Searching for the best lower bound from a fixed number of operators: two C–H σ bonds and one unpaired electron of HC≡C···CH₃···CHO with C1 2.21 Å from C5 and 1.75 Å from C8

The reacting complex HC≡C···CH₃···CHO, with C1 2.21 Å from C5 and 1.75 Å from C8, in a straight line. Bond lengths in Å: C1–H3, C1–H4 1.08. We keep 5 electrons in 5 localized ROHF/6-31G orbitals of the doublet, and freeze the other 32. Filled in the mean field: 1 = σ(C1–H3), 2 = σ(C1–H4). Half filled: 3 = sp(C5). Empty: 4 = σ*(C1–H3), 5 = σ*(C1–H4).

Let a_p and b_p remove an up and a down electron from orbital p, and E_pq = a_p†a_q + b_p†b_q. Then H = Σ h_pq E_pq + ½ Σ (pq|rs) (E_pq E_rs − δ_qr E_ps) is defined by these rounded integrals, with h_pq = h_qp and (pq|rs) = (qp|rs) = (rs|pq). Any others are set to zero. That can drop small repulsion integrals, apart from their mean field, which we add to h. With that and the rounding, this H is only a model of the active space. Energies are in millihartree.
h11 = −2468, h22 = −2468, h33 = −1647, h44 = −1566, h55 = −1566, h12 = −153, h13 = 41, h14 = −195, h15 = −56, h23 = 41, h24 = −56, h25 = −195, h34 = 5, h35 = 5, h45 = −52
(11|11) = 676, (11|22) = 403, (11|33) = 290, (11|44) = 631, (11|55) = 407, (22|22) = 676, (22|33) = 290, (22|44) = 407, (22|55) = 631, (33|33) = 587, (33|44) = 274, (33|55) = 274, (44|44) = 639, (44|55) = 411, (55|55) = 639
(12|12) = 18, (13|13) = 12, (14|14) = 155, (15|15) = 21, (23|23) = 12, (24|24) = 21, (25|25) = 155, (34|34) = 4, (35|35) = 4, (45|45) = 20
(11|12) = 16, (11|13) = −51, (11|15) = 2, (11|23) = −12, (11|24) = 30, (11|25) = 96, (11|34) = 6, (11|35) = −6, (11|45) = 3, (22|12) = 16, (22|13) = −12, (22|14) = 96, (22|15) = 30, (22|23) = −51, (22|24) = 2, (22|34) = −6, (22|35) = 6, (22|45) = 3, (33|12) = 15, (33|13) = 35, (33|14) = 19, (33|15) = 6, (33|23) = 35, (33|24) = 6, (33|25) = 19, (33|34) = −10, (33|35) = −10, (33|45) = 2, (44|12) = 9, (44|13) = −48, (44|14) = −20, (44|23) = −15, (44|24) = 23, (44|25) = 99, (44|34) = 10, (44|35) = −7, (44|45) = −2, (55|12) = 9, (55|13) = −15, (55|14) = 99, (55|15) = 23, (55|23) = −48, (55|25) = −20, (55|34) = −7, (55|35) = 10, (55|45) = −2
(12|14) = 10, (12|15) = 16, (12|24) = 16, (12|25) = 10, (12|34) = −3, (12|35) = −3, (12|45) = 14, (13|14) = 4, (13|23) = 6, (13|24) = −4, (13|25) = −11, (14|15) = 5, (14|23) = −11, (14|24) = −7, (14|25) = 38, (14|34) = −22, (14|35) = −4, (14|45) = −7, (15|23) = −4, (15|24) = 14, (15|25) = −7, (15|34) = −2, (15|45) = 17, (23|25) = 4, (24|25) = 5, (24|35) = −2, (24|45) = 17, (25|34) = −4, (25|35) = −22, (25|45) = −7

E₀ is the lowest energy of this finite-basis H for 5 electrons with total spin 1/2. ⟨H⟩ is linear in the moments γ_pq = ⟨E_pq⟩ and Γ(pq|rs) = ⟨E_pq E_rs⟩ − δ_qr γ_ps, the spin-free one- and two-electron reduced density matrices (RDMs). As H is real, we can take the state to be real, with γ_pq = γ_qp and Γ(pq|rs) = Γ(rs|pq) = Γ(qp|sr). Minimizing ⟨H⟩ over all values of the moments that meet a chosen set of necessary conditions is a semidefinite program, and gives a lower bound (the variational 2-RDM method, or bootstrap).

Our operators are the excitations E_pq, the triplet excitations M_pq = √6 b_p†a_q, the singlet pairs S_pq = b_q a_p + b_p a_q, the triplet pairs T_pq = √6 a_q a_p, the hole pairs S† and T†, and c_p = √2 a_p and c†. The square roots only clear fractions. Averaging a state over all directions of its spin leaves γ and Γ unchanged, so we always do so, for trial states too. Then γ and Γ determine the averages of our operators' products. Normal ordering gives
⟨E_pq†E_rs⟩ = δ_pr γ_qs + Γ(qp|rs)
⟨M_pq†M_rs⟩ = 3δ_pr γ_qs − Γ(qp|rs) − 2Γ(qs|rp)
⟨S_pq†S_rs⟩ = Γ(pr|qs) + Γ(ps|qr)

The N-representability conditions that we impose are:
- Sum rules, two for the number of electrons and one for the total spin: Σ γ_pp = 5, Σ_r Γ(pq|rr) = 4γ_pq and Σ Γ(pq|qp) = −4.
- Box bounds: 0 ≤ γ_pp ≤ 2, 0 ≤ Γ(pp|qq) ≤ 4, and any other γ is within ±1 and Γ within ±2.
- ⟨A†A⟩ ≥ 0 for each single operator A above.
- The square O†O has ⟨O†O⟩ ≥ 0 for every real combination O of the operators in a chosen basis, so that their moment matrix ⟨A†B⟩ is positive semidefinite. It has a block for each type of operator, and the constant 1 counts as type E. Complete blocks give the P (S, T), Q (S†, T†) and G (E, M) conditions.

This H is small enough to diagonalize, so we do that first. To make a trial state, we take the main kets of the exact lowest state, and optimize and round their amplitudes. This trial state, which we don't normalize, gives an upper bound. In its kets, pq creates the singlet pair a_p†b_q† + a_q†b_p†, pp creates a_p†b_p†, and a lone p creates a_p†.
ψ = 500|11 22 3⟩ − 44|11 55 3⟩ − 44|22 44 3⟩ − 8|11 55 2⟩ − 8|22 44 1⟩ + 5|12 45 3⟩ − 4|11 44 3⟩ − 4|12 44 3⟩ − 4|12 55 3⟩ − 4|14 25 3⟩ − 4|22 55 3⟩ + 4|44 55 3⟩ − 3|14 33 2⟩ − 3|25 33 1⟩ − 2|11 45 3⟩ − 2|22 45 3⟩
Its energy is U ≈ −7485.836, and its correlation energy, counted from its first ket, is 31. The orbitals hold 1.98, 1.98, 1.00, 0.02 and 0.02 electrons. By the gap we mean U minus the lower bound, and by a gain or loss a rise or fall of the lower bound. We also solve with complete blocks beforehand, and use that bound and E₀ to judge our progress and decide when to stop.

We start with the operators that come nearest to annihilating ψ, those whose ⟨A†A⟩ in ψ is under 0.5 times its average over all states with this number and spin:
Block E: all but the constant, E11, E22, E31, E32, E33, E41, E42, E43, E51, E52 and E53
Block M: all but M31, M32, M33, M41, M42, M43, M51, M52 and M53
Block S: all but S11, S12, S13, S22 and S23
Block S†: all but S34†, S35†, S44†, S45† and S55†
Block T: all but T12, T13 and T23
Block T†: all but T34†, T35† and T45†
Block c: c4, c5
Block c†: c1†, c2†
The bound is then −8855.

We may add 10 operators, and want the smallest gap. We first choose them greedily. At each step we look for single operators or small groups that would rule out the current minimizer, and shortlist them, mainly by cheap estimates that use ψ. We try each candidate by solving again, and keep the one that raises the bound most per operator. Those that we show or work through are picked afterwards: the winner, and a sample that favours large gains and violations. Choices are made before rounding, and ties or very near ties are broken arbitrarily. Gains, losses and computed bounds follow from the rounded gaps, so a very small gain or loss shows as zero. Moments, matrix entries, weights and other diagnostics are each rounded from unrounded values, so they can disagree in the last digits, or show as zero when small. Numbers are computed in floating point unless they are called proved. Proved bounds are rounded outwards, and the windows between them come from the printed numbers, as do percentages. By the minimizer we mean the optimal moments, taken near their analytic centre if they aren't unique.

The dual solution is a certificate: it writes ⟨H⟩ as the bound plus nonnegative terms, such as weighted squares. A term's slack is its value in ψ, so the slacks add up to the gap and show where the bound, or ψ, falls short. In a tight certificate, an operator's square can therefore have a large weight only if the operator nearly annihilates ψ. A certificate's split into squares isn't unique, so squares that we quote in different places can come from different splits.

Step 1. The gap is 1369. We try 45 candidates, and show 9.
Terms with most slack, taking at most one from each block: 155(2 + Γ(14|14)) has 283; 155(2 + Γ(25|25)) has 283; 76(2 + Γ(14|25)) has 148.
(a) The minimizer has Γ(15|23) = 2 (−0.01 in ψ; coefficient −8 in ⟨H⟩, counting every term with this moment) and Γ(11|34) = −2 (0.00 in ψ; coefficient 12 in ⟨H⟩). For A = M13, B = M14 and C = M52,
⟨A†A⟩ = 3γ33 − 2Γ(11|33) − Γ(13|31) = 0
⟨A†B⟩ = 3γ34 − 2Γ(11|34) − Γ(13|41) = 0, ⟨B†B⟩ = 3γ44 − 2Γ(11|44) − Γ(14|41) = 0
⟨A†C⟩ = −Γ(13|25) − 2Γ(15|23) = −6, ⟨B†C⟩ = −Γ(14|25) − 2Γ(15|24) = 6, ⟨C†C⟩ = 3γ22 − 2Γ(22|55) − Γ(25|52) = 6
So O = A − B + C has ⟨O†O⟩ = −18, against 5.9 in ψ.
Adding M52 would constrain Γ(25|25), Γ(14|25), Γ(25|35), Γ(15|24) and 9 more, whose box-bound terms have slack 283 + 148 + 87 + 56 + 151 = 725. It gains 568.
(b) The minimizer has Γ(13|14) = −2 (0.00 in ψ; coefficient 8 in ⟨H⟩), Γ(14|14) = −2 (−0.17 in ψ; coefficient 155 in ⟨H⟩), γ34 = −1 (0.00 in ψ; coefficient 10 in ⟨H⟩), γ11 = 2, γ33 = 1, γ44 = 0, Γ(13|31) = −1, Γ(13|41) = 1 and Γ(14|41) = 0. For O = E13 + E14 + E41,
⟨O†O⟩ = [γ33 + Γ(13|31)] + [γ44 + Γ(14|41)] + [γ11 + Γ(14|41)] + 2[γ34 + Γ(13|41)] + 2Γ(13|14) + 2Γ(14|14) = 0.00 + 0.00 + 2.00 + 0.00 − 4.00 − 4.00 = −6.00, against 1.7 in ψ.
Adding E41 would constrain Γ(14|14), Γ(14|25), Γ(14|34), Γ(14|23) and 5 more, whose box-bound terms have slack 283 + 148 + 87 + 44 + 82 = 644. It gains 648.
(c) The minimizer has Γ(13|24) = 2 (−0.01 in ψ; coefficient −8 in ⟨H⟩), Γ(14|23) = 2 (0.01 in ψ; coefficient −22 in ⟨H⟩), Γ(11|22) = 4, Γ(12|21) = −2, Γ(33|44) = 0 and Γ(34|43) = 0. For O = S34 − 0.8 S12,
⟨O†O⟩ = [Γ(33|44) + Γ(34|43)] + 0.64[Γ(11|22) + Γ(12|21)] − 1.6[Γ(13|24) + Γ(14|23)] = 0.00 + 1.28 − 6.40 = −5.12, against 1.3 in ψ.
Adding S12 would constrain Γ(14|25), Γ(15|24), Γ(13|25), Γ(14|23) and 6 more, whose box-bound terms have slack 148 + 56 + 44 + 44 + 92 = 384. It gains 239.
Gains from other candidates: the constant → 16; M41 → 568; S11 → 373; S55† → 451; c1, c2 and c3 → 12; c3† → 4.
We keep E41, which moves an electron from σ(C1–H3) to σ*(C1–H3). To see why E14 and E41 go together, note that E14|22 44 3⟩ = E41|11 22 3⟩. These kets have amplitudes −44 and 500 in ψ, so they cancel in E14 + 0.088 E41. Its square averages to 0.0019 in ψ, against 0.017 for E14 alone. The new certificate has E41 in the square of E14 + 0.49 E25 − 0.28 E34 + 0.22 E41 + …, with weight 353, and its cross terms with E41 supply all of the coefficient 155 of Γ(14|14) in ⟨H⟩.

Step 2. The gap is 721. We try 38 candidates, and show 9.
Terms with most slack: 155(2 + Γ(25|25)) has 283; 44(2 − Γ(25|35)) has 87.
(a) The minimizer has Γ(15|25) = 2 (0.02 in ψ; coefficient −14 in ⟨H⟩), γ22 = 1.99, γ55 = 0.01, Γ(15|51) = −0.01 and Γ(25|52) = 0.00. For O = E15 − 0.6 E52,
⟨O†O⟩ = [γ55 + Γ(15|51)] + 0.36[γ22 + Γ(25|52)] − 1.2Γ(15|25) = 0.00 + 0.72 − 2.40 = −1.68, against 0.70 in ψ.
Adding E52 would constrain Γ(25|25), Γ(25|35), Γ(13|25), Γ(15|25) and 3 more, whose box-bound terms have slack 283 + 87 + 44 + 28 + 52 = 494. It gains 483.
(b) The minimizer has Γ(24|24) = −2 (−0.02 in ψ; coefficient 21 in ⟨H⟩), Γ(25|25) = −2 (−0.17 in ψ; coefficient 155 in ⟨H⟩), Γ(22|22) = 1.98, Γ(44|44) = 0.00, Γ(45|45) = 0.00 and Γ(55|55) = 0.00. For O = S22 + S44 + S55,
⟨O†O⟩ = 2Γ(22|22) + 2Γ(44|44) + 2Γ(55|55) + 4Γ(24|24) + 4Γ(25|25) + 4Γ(45|45) = 3.96 + 0.00 + 0.00 − 8.00 − 8.00 + 0.00 = −12.04, against 3.3 in ψ.
Adding S22 would constrain Γ(25|25), Γ(24|24), Γ(24|25) and Γ(23|25), whose box-bound terms have slack 283 + 42 + 20 + 16 = 361. It gains 355.
(c) The minimizer has Γ(23|25) = −2 (0.00 in ψ; coefficient 8 in ⟨H⟩) and Γ(13|25) = 2 (0.01 in ψ; coefficient −22 in ⟨H⟩). For A = M32, B = M15 and C = M25,
⟨A†A⟩ = 3γ22 − 2Γ(22|33) − Γ(23|32) = 2.98
⟨A†B⟩ = −2Γ(13|25) − Γ(15|23) = −6, ⟨B†B⟩ = 3γ55 − 2Γ(11|55) − Γ(15|51) = 0.01
⟨A†C⟩ = −3Γ(23|25) = 6, ⟨B†C⟩ = −2Γ(12|55) − Γ(15|52) = 0.00, ⟨C†C⟩ = 3γ55 − 2Γ(22|55) − Γ(25|52) = 0.02
So O = A + 0.8B − 0.8C has ⟨O†O⟩ = −16, against 3.0 in ψ.
Adding M32 would constrain Γ(13|25), Γ(13|24), Γ(15|23), Γ(23|25) and Γ(11|23), whose box-bound terms have slack 44 + 16 + 16 + 16 + 2 = 94. It gains 88.
Gains from other candidates: M31 → 43; M52 → 511; S55† → 432; T13 → 11; T34† → 17; T35† → 4.
We keep M52, which moves an electron from σ(C1–H4) to σ*(C1–H4) and flips its spin. Note that M25|11 55 3⟩ = −M52|11 22 3⟩. These kets have amplitudes −44 and 500 in ψ, so they cancel in M25 − 0.088 M52. Its square averages to 0.0018 in ψ, against 0.048 for M25 alone. The new certificate has M52 in the square of M25 − 0.28 M35 + 0.27 M14 − 0.22 M52 + …, with weight 118, and its cross terms with M52 supply all of the coefficient 155 of Γ(25|25) in ⟨H⟩.

Step 3. The gap is 210.1. We try 38 candidates.
Slack in each block or other part of the certificate, leaving out any that rounds to zero: box bounds 163, E 23, M 18, S 2, S† 4.
The off-diagonal moments that lower the minimizer's energy most, relative to ψ, are γ23 = −1.00 (0.00 in ψ; coefficient 82 in ⟨H⟩), γ13 = −1.00 (0.00 in ψ; coefficient 82 in ⟨H⟩), Γ(23|33) = −1.01 (0.00 in ψ; coefficient 70 in ⟨H⟩) and Γ(13|33) = −1.01 (0.00 in ψ; coefficient 70 in ⟨H⟩).
As a check, we then solve for each operator not yet in block E, with these gains: the constant → 8.0; E11 → 8.0; E22 → 8.0; E31 → 53.3; E32 → 25.9; E33 → 7.9; E42 → 65.5; E43 → 23.0; E51 → 63.3; E52 → 54.2; E53 → 15.3.
And for each not yet in block M: M31 → 21.5; M32 → 56.3; M33 → 7.7; M41 → 34.5; M42 → 70.6; M43 → 14.1; M51 → 86.1; M53 → 23.6.
And for each not yet in block S: S11 → 47.0; S12 → 42.5; S13 → 15.5; S22 → 45.7; S23 → 16.3.
And for each not yet in block S†: S34† → 21.6; S35† → 29.9; S44† → 51.2; S45† → 21.1; S55† → 47.5.
And for each not yet in block T: T12 → 37.6; T13 → 10.1; T23 → 14.2.
And for each not yet in block T†: T34† → 15.2; T35† → 32.5; T45† → 16.2.
And for each not yet in block c: c1 → 0.0; c2 → 0.0; c3 → 3.2.
And for each not yet in block c†: c3† → 3.4; c4† → 0.0; c5† → 0.0.
The best of these is also the best of our candidates. We keep M51, which moves an electron from σ(C1–H3) to σ*(C1–H4) and flips its spin.

In tables, O combines the new operators, and perhaps some already in the basis, so that its square has a negative average at the minimizer.

Step 4. The gap is 124.0. We try 37 candidates, and show 7.
Terms with most slack: 21(2 + Γ(24|24)) has 42; the square of E14 − 0.28 E34 + 0.26 E41 + 0.24 E25 + … with weight 303 has 17.
Off the diagonal, the energy is lowered most by γ13 = −1 (0.00 in ψ; coefficient 82 in ⟨H⟩), γ23 = −0.99 (0.00 in ψ; coefficient 82 in ⟨H⟩) and Γ(13|33) = −1.01 (0.00 in ψ; coefficient 70 in ⟨H⟩).
The minimizer has Γ(13|24) = 2 (−0.01 in ψ; coefficient −8 in ⟨H⟩), γ22 = 1.94, γ44 = 0.06, Γ(11|44) = 0.03, Γ(14|23) = 0.11, Γ(14|41) = 0.01, Γ(22|33) = 1.94 and Γ(23|32) = −0.96. For O = M14 + 0.7 M32,
⟨O†O⟩ = [3γ44 − 2Γ(11|44) − Γ(14|41)] + 0.49[3γ22 − 2Γ(22|33) − Γ(23|32)] − 1.4[2Γ(13|24) + Γ(14|23)] = 0.11 + 1.42 − 5.75 = −4.22, against 1.5 in ψ.
Adding M32 would constrain Γ(13|24) and Γ(11|23), whose box-bound terms have slack 16 + 2 = 18. It gains 23.3.
Other candidates:
add | O | ⟨O†O⟩ | in ψ | gain
E32 | E12 − 0.6 E32 | −0.80 | 0.38 | 3.2
M42 | M24 − 0.6 M42 | −5.1 | 2.1 | 66.4
S22 | S44 + 0.6 S22 | −3.4 | 1.4 | 44.3
S44† | S22† + 0.6 S44† | −3.4 | 1.4 | 52.5
T12 | T34 − 0.3 T12 | −0.54 | 0.57 | 12.9
T45† | T23† + 0.4 T45† | −1.4 | 1.0 | 9.2
We keep M42, which moves an electron from σ(C1–H4) to σ*(C1–H3) and flips its spin.

If a square averages to −v at the minimizer, forcing it up to zero should raise the bound by about kv²/2, where k is its stiffness. A new operator often gains more than that, since it allows other squares too. One extra solve gives the stiffness of every square: 1/k = gᵀ(∇²Φ)⁻¹g, where g is the gradient of that average with respect to the independent moments, and Φ = −μ Σ log det is the interior-point solver's barrier, summed over the blocks and scalar inequalities, at the central path's point with μ = gap/200. These estimates can be a poor guide, so we leave them out at steps where box bounds account for much of the gap, and out of a step's table, or its set of worked examples, if that has an estimate far above the gap.

Step 5. The gap is 57.6. We try 36 candidates, and show 9.
Slack by part: box bounds 8, E 19, M 25, S 2, S† 3, T† 1.
Terms with most slack: the square of E14 − 0.28 E34 + 0.26 E41 + 0.22 E25 + … with weight 302 has 17; the square of M25 − 0.34 M35 − 0.19 M52 + 0.14 M23 + … with weight 128 has 8.
The minimizer has γ34 = −1.00 (0.00 in ψ; coefficient 10 in ⟨H⟩) and γ35 = −0.99 (0.00 in ψ; coefficient 10 in ⟨H⟩). For A = M33, B = M34 and C = M35,
⟨A†A⟩ = 3γ33 − 3Γ(33|33) = 2.99
⟨A†B⟩ = 3γ34 − 3Γ(33|34) = −3.00, ⟨B†B⟩ = 3γ44 − 2Γ(33|44) − Γ(34|43) = 0.02
⟨A†C⟩ = 3γ35 − 3Γ(33|35) = −3.00, ⟨B†C⟩ = 3γ45 − 2Γ(33|45) − Γ(34|53) = 0.00, ⟨C†C⟩ = 3γ55 − 2Γ(33|55) − Γ(35|53) = 0.02
So O = A + B + C has ⟨O†O⟩ = −9.0, against 3.1 in ψ.
Adding M33 would give the enlarged matrix the lowest eigenvalue −4.7, whose eigenvector's square has stiffness 0.81, which suggests a gain of 8.9. It gains 7.8.
Other candidates:
add | lowest eigenvector of the enlarged matrix | eigenvalue −v | eigenvector's square in ψ | k | kv²/2 | gain
1 | 0.4 E35 + 0.4 E23 + 0.4 E13 + 0.6 + … | −1.5 | 0.39 | 7.7 | 8.7 | 7.5
E31 | 0.6 E31 − 0.6 E21 − 0.4 E24 − 0.3 E25 + … | −1.1 | 0.45 | 8.4 | 5.1 | 9.2
E33 | 0.6 E33 + 0.4 E23 + 0.4 E35 + 0.4 E13 + … | −1.5 | 0.39 | 7.7 | 8.7 | 7.5
E42 | 0.9 E13 − 0.3 E42 − 0.2 E15 − 0.09 E23 + … | −0.21 | 0.24 | 33 | 0.7 | 2.2
M32 | 0.6 M32 − 0.5 M12 − 0.5 M22 + 0.2 M14 + … | −4.0 | 1.7 | 1.0 | 8.0 | 13.5
S11 | S44 + 0.2 S11 + 0.1 S35 + 0.09 S45 + … | −0.18 | 0.064 | 420 | 6.8 | 6.7
S44† | 0.9 S11† − 0.4 S13† + 0.2 S44† − 0.09 S14† + … | −0.22 | 0.089 | 450 | 11 | 13.0
T34† | 0.6 T34† − 0.6 T14† − 0.5 T24† − 0.1 T12† + … | −3.1 | 1.0 | 1.0 | 4.8 | 4.2
We keep M32, which moves an electron from σ(C1–H4) to sp(C5) and flips its spin.

Steps 6 to 10, showing only what we keep:
step | gap | add | O | ⟨O†O⟩ | in ψ | gain
6 | 44.1 | S44† | S11† + 0.2 S44† | −0.15 | 0.050 | 10.9
7 | 33.2 | E52 | E25 + 0.9 E14 + 0.2 E41 + 0.2 E52 | −0.084 | 0.035 | 5.8
8 | 27.37 | S55† | S22† + 0.1 S55† | −0.069 | 0.0010 | 4.60
9 | 22.77 | M41 | M35 − 0.5 M14 + 0.2 M41 | −0.27 | 0.17 | 4.55
10 | 18.22 | M43 | M44 + 0.6 M43 | −1.9 | 1.1 | 2.05

With 10 operators added, the bound is −7502.01 and the gap is 16.17.

Later choices can make earlier ones redundant, so we next try swaps. We take out each of the added operators in turn, try up to 20 likely others in its place, and list the best of them. For up to seven rounds we make the best swap, unless it gains very little. After the first round, a table may show only the best swap and a random sample of the others.

Swap 1. The gap is 16.17.
Off the diagonal, the energy is lowered most by Γ(25|25) = −0.25 (−0.17 in ψ; coefficient 155 in ⟨H⟩), Γ(14|22) = −0.06 (0.00 in ψ; coefficient 192 in ⟨H⟩) and Γ(14|14) = −0.23 (−0.17 in ψ; coefficient 155 in ⟨H⟩).
take out | gap without it | put in | gap then
E41 | 27.29 | E32 | 21.90
E52 | 23.71 | S22 | 22.31
M32 | 20.52 | M31 | 16.23
M41 | 20.93 | S11 | 18.15
M42 | 16.93 | E32 | 14.71
M43 | 18.22 | E53 | 16.20
M51 | 16.63 | E32 | 14.75
M52 | 19.91 | S22 | 17.49
S44† | 19.85 | S22 | 17.88
S55† | 21.05 | S11 | 18.86
Without M42, the minimizer has Γ(14|23) = 0.24 (0.01 in ψ; coefficient −22 in ⟨H⟩), γ11 = 1.97, γ22 = 1.96, γ44 = 0.031, Γ(14|14) = −0.23, Γ(14|32) = −0.03, Γ(14|41) = −0.001 and Γ(23|32) = −0.95. For O = E14 − 0.2 E32 + 0.1 E41,
⟨O†O⟩ = [γ44 + Γ(14|41)] + 0.04[γ22 + Γ(23|32)] + 0.01[γ11 + Γ(14|41)] − 0.4Γ(14|23) + 0.2Γ(14|14) − 0.04Γ(14|32) = 0.030 + 0.040 + 0.020 − 0.096 − 0.046 + 0.001 = −0.051, against 0.037 in ψ.
We swap M42 for E32.

Swap 2. The gap is 14.71.
Slack by part: E 5.4, M 5.0, S 1.9, S† 1.8, T 0.2, T† 0.4.
Terms with most slack: the square of E25 − 0.76 E14 − 0.74 E55 + 0.71 E44 + … with weight 60 has 2.6; the square of M14 + 0.6 M25 − 0.27 M24 − 0.27 M22 + … with weight 59 has 1.6.
take out | gap without it | put in | gap then
E32 | 16.93 | S22 | 14.98
M32 | 19.13 | E31 | 14.81
M41 | 20.02 | S11 | 16.77
M51 | 15.02 | S11 | 12.72
M52 | 18.63 | S22 | 16.22
S44† | 59.9 | S22 | 17.05
Without M51, the minimizer has Γ(44|44) = 0.000 (0.016 in ψ), Γ(14|14) = −0.24 (−0.17 in ψ; coefficient 155 in ⟨H⟩) and Γ(11|11) = 1.96. For O = S44 + 0.1 S11,
⟨O†O⟩ = 2Γ(44|44) + 0.02Γ(11|11) + 0.4Γ(14|14) = 0.000 + 0.039 − 0.096 = −0.057, against 0.0023 in ψ.
We swap M51 for S11.

Swap 3. The gap is 12.72.
take out | gap without it | put in | gap then
E32 | 15.64 | S22 | 12.71
E41 | 21.38 | S22 | 19.27
E52 | 35.3 | M42 | 22.65
M32 | 17.50 | E31 | 12.85
M43 | 16.59 | E43 | 12.66
S44† | 57.8 | S22 | 13.95
Without M43, the minimizer has γ34 = −1.00 (0.00 in ψ; coefficient 10 in ⟨H⟩), γ33 = 1.00, γ44 = 0.03, Γ(34|43) = −0.01, Γ(34|44) = 0.00 and Γ(44|44) = 0.02. For O = E44 + 0.6 E43,
⟨O†O⟩ = [γ44 + Γ(44|44)] + 0.36[γ33 + Γ(34|43)] + 1.2[γ34 + Γ(34|44)] = 0.05 + 0.36 − 1.20 = −0.79, against 0.39 in ψ.
We swap M43 for E43.

Swap 4. The gap is 12.66.
take out | gap without it | put in | gap then
E41 | 23.14 | M43 | 20.61
M32 | 17.17 | E31 | 12.53
M52 | 26.02 | S45† | 14.50
S11 | 15.18 | S22 | 13.14
S44† | 57.7 | S22 | 13.92
S55† | 17.59 | S22 | 14.09
Without M32, the minimizer has Γ(12|31) = 1.00 (0.00 in ψ; coefficient 0 in ⟨H⟩), γ11 = 1.97, Γ(12|21) = −1.94 and Γ(13|31) = −0.96. For O = E21 − 0.6 E31,
⟨O†O⟩ = [γ11 + Γ(12|21)] + 0.36[γ11 + Γ(13|31)] − 1.2Γ(12|31) = 0.03 + 0.36 − 1.20 = −0.81, against 0.38 in ψ.
We swap M32 for E31.

Swap 5. The gap is 12.53.
take out | gap without it | put in | gap then
E31 | 17.17 | M32 | 12.66
E32 | 17.99 | M31 | 13.33
E41 | 24.18 | E53 | 21.57
E43 | 15.40 | S13 | 12.50
E52 | 23.92 | S22 | 20.28
M41 | 16.79 | S45† | 14.24
M52 | 26.03 | S45† | 14.39
S11 | 14.91 | S22 | 12.99
S44† | 57.9 | S22 | 14.32
S55† | 17.80 | S22 | 14.45
These swaps would gain very little, if anything, so we stop.

A greedy search favours the blocks that it has already opened. So for each block that lacks more than 5 operators at the start, we also try filling it first, and using the others only once it stops gaining. In both stages we undo any last steps that gain little per operator. These are the operators picked, with the gap after each:
Block E first: E41 → 721; E52 → 238.4; E42 → 121.8; E51 → 55.9; E11 → 47.5; E22 → 38.1; E31 → 37.0; E53 → 35.2; E32 → 33.0; E43 → 30.2.
Block M first: M41 → 801; M52 → 341; M42 → 154.1; M51 → 65.1; M31 → 52.8; M32 → 46.3; M43 → 43.9; M53 → 41.2; E41 → 29.69; E52 → 22.82.
We also try a beam search, with a tighter shortlist. It extends each basis by only its most promising candidates, and keeps the best four such bases of each size, counting those with equal gaps as one. It picks these, with the gap after each: E41 → 721; E52 → 238.4; E42 → 121.8; E51 → 55.9; S44† → 44.1; S55† → 33.0; E11 → 25.04; E22 → 17.25; M41 → 13.45; M52 → 9.54.

We can also work downwards, by completing blocks and then repeatedly dropping the new operators that the certificate needs least, until few enough are left:
blocks completed | new operators | gap with them all | left after pruning | gap
all | 43 | 1.887 | E11, E22, E31, E32, E41, E52, M41, M52, S44†, S55† | 7.38
We also try completing block E, but even that doesn't beat the greedy choice, so we don't prune it.

The best choice that we kept is E11, E22, E31, E32, E41, E52, M41, M52, S44† and S55†, with a gap of 7.38 against the greedy 16.17. It has 6 operators in common with the greedy choice.

Completing every block, which gives all of P, Q and G, would leave a gap of 1.887. Adding the T1 and T2 conditions as well, ⟨O†O + OO†⟩ ≥ 0 for every cubic O, would leave 0.297.

The sum-of-squares certificate for the conditions that we chose, rounded to rational numbers and verified in exact arithmetic, proves E₀ ≥ −7493.22. These are some of its main squares:
weight | operator | slack
317 | E14 + 0.22 E55 − 0.22 E44 − 0.2 E34 + … | 0.6
305 | E25 + 0.28 E44 − 0.27 E55 + 0.25 E11 + … | 0.6
87 | S11† + 0.31 S22† − 0.3 S13† − 0.26 S12† + … | 0.5
79 | S22† − 0.35 S23† − 0.2 S12† + 0.16 S13† + … | 0.3
64 | M25 + 0.37 M14 − 0.36 M22 − 0.35 M35 + … | 0.6
56 | M14 − 0.39 M11 − 0.36 M34 − 0.19 M44 + … | 0.5
Since E14 puts an electron into the nearly full σ(C1–H3), it nearly annihilates ψ, and its square averages to only 0.017 there.
The sum E11 + E44 counts the electrons in σ(C1–H3) and σ*(C1–H3) together, and that number fluctuates much less than its parts: its variance is 0.0011 in ψ, against 0.033 for E44 alone.
Since S11† puts an electron into the nearly full σ(C1–H3), it nearly annihilates ψ, and its square averages to only 0.031 there.

With the trial state, we have proved −7493.22 ≤ E₀ ≤ −7485.83, a window of 7.39, or 24% of ψ's correlation energy. Our earlier diagonalization gave E₀ ≈ −7486.08, so the lower bound is off by 7.14 and the upper by 0.25.